Levels of a potential that changes its power, bounded by its classical partition function

In the continuum in three dimensions, H = −∇² + V(r) (ħ = 1, mass ½), with V(r) = 0.5r²/√(1 + r²). Bound the lowest level E for ℓ = 0, 1, 2, 3, 4, 8 and 10, from integrals of the Boltzmann factor e^(−tV). Errors, in brackets, are relative to the kinetic energy.

Bounds are rounded outwards (lower ones down, upper ones up). Errors come from the printed numbers, unless stated otherwise.

Dividing out r^ℓ makes each of these levels a ground state in D = 3 + 2ℓ dimensions. There the classical partition function is Z = cJ/t^(D/2), with J = ∫r^(D−1) e^(−tV) dr and c = 2^(1−D)/Γ(D/2). Golden–Thompson gives e^(−tE) ≤ Z for every t (Symanzik's bound). One can instead bound the kinetic energy by the density's entropy (log-Sobolev), and then use Gibbs' variational principle. That raises the bound to E ≥ (D ln(e/2) − ln Z)/t, which is exact for an oscillator. For comparison, Hardy's inequality gives E ≥ min[V + 0.25(D − 2)²/r²]. From above, ψ = e^(−tV/2) has the energy ⟨V⟩ + 0.25t²⟨V′²⟩, where V′ = 0.5r(2 + r²)/(1 + r²)^(3/2). Integrals are enclosed in interval arithmetic, and errors are measured from the middle of a validated node count's interval.

For ℓ = 0, D = 3, c = 1/(2√π) and 1.3626 < E < 1.3627, with a kinetic energy near 0.509.
- Hardy's inequality gives the minimum of V + 0.25/r², at r ≈ 0.98, so E ≥ 0.603 (149%).
- Symanzik, at t = 3.7: J ≈ 0.4925 and ln Z ≈ −3.936, so E ≥ 1.063 (59%).
- Log-Sobolev, at t = 3: J ≈ 0.82629, so tE is at least about 0.9206 + 3.1042, and E ≥ 1.341 (4.3%). Numerically, Gibbs' step causes 81% of the unrounded error.
- The trial state, at t = 2.9: ⟨V⟩ ≈ 0.8763 and ⟨V′²⟩ ≈ 0.269923, so E ≤ 1.444 (16%).

The log-Sobolev bound in the other sectors:
ℓ | c | t | J | ln Z | lower
1 | 1/(12√π) | 3.5 | 2.0010 | −5.4955 | 2.008 (3.1%)
2 | 1/(120√π) | 3.9 | 8.9477 | −7.9319 | 2.584 (2.4%)
3 | 1/(1680√π) | 4.2 | 65.843 | −10.2695 | 3.102 (1.8%)
4 | 1/(30240√π) | 4.5 | 618.71 | −12.7341 | 3.579 (1.5%)
8 | 1/(17643225600√π) | 5.4 | 4.9788×10⁷ | −22.4635 | 5.239 (0.87%)
10 | 1/(28158588057600√π) | 5.7 | 4.6633×10¹⁰ | −26.9910 | 5.973 (0.71%)

The other two lower bounds, the trial state's upper bound, and the true level with its uncertified kinetic energy:
ℓ | Hardy | Symanzik | trial state | E between | ⟨T⟩
1 | 1.456 (79%) | 1.607 (58%) | 2.118 (12%) | 2.0307 and 2.0308 | 0.727
2 | 2.113 (54%) | 2.080 (58%) | 2.687 (8.9%) | 2.6055 and 2.6056 | 0.912
3 | 2.67 (42%) | 2.50 (58%) | 3.196 (6.9%) | 3.1219 and 3.1220 | 1.08
4 | 3.18 (34%) | 2.89 (58%) | 3.666 (5.5%) | 3.5979 and 3.5980 | 1.23
8 | 4.92 (19%) | 4.25 (56%) | 5.308 (3.0%) | 5.2545 and 5.2546 | 1.78
10 | 5.67 (16%) | 4.85 (56%) | 6.038 (2.5%) | 5.9873 and 5.9874 | 2.02

Hardy beats Symanzik for ℓ = 2, 3, 4, 8 and 10, but never beats log-Sobolev here.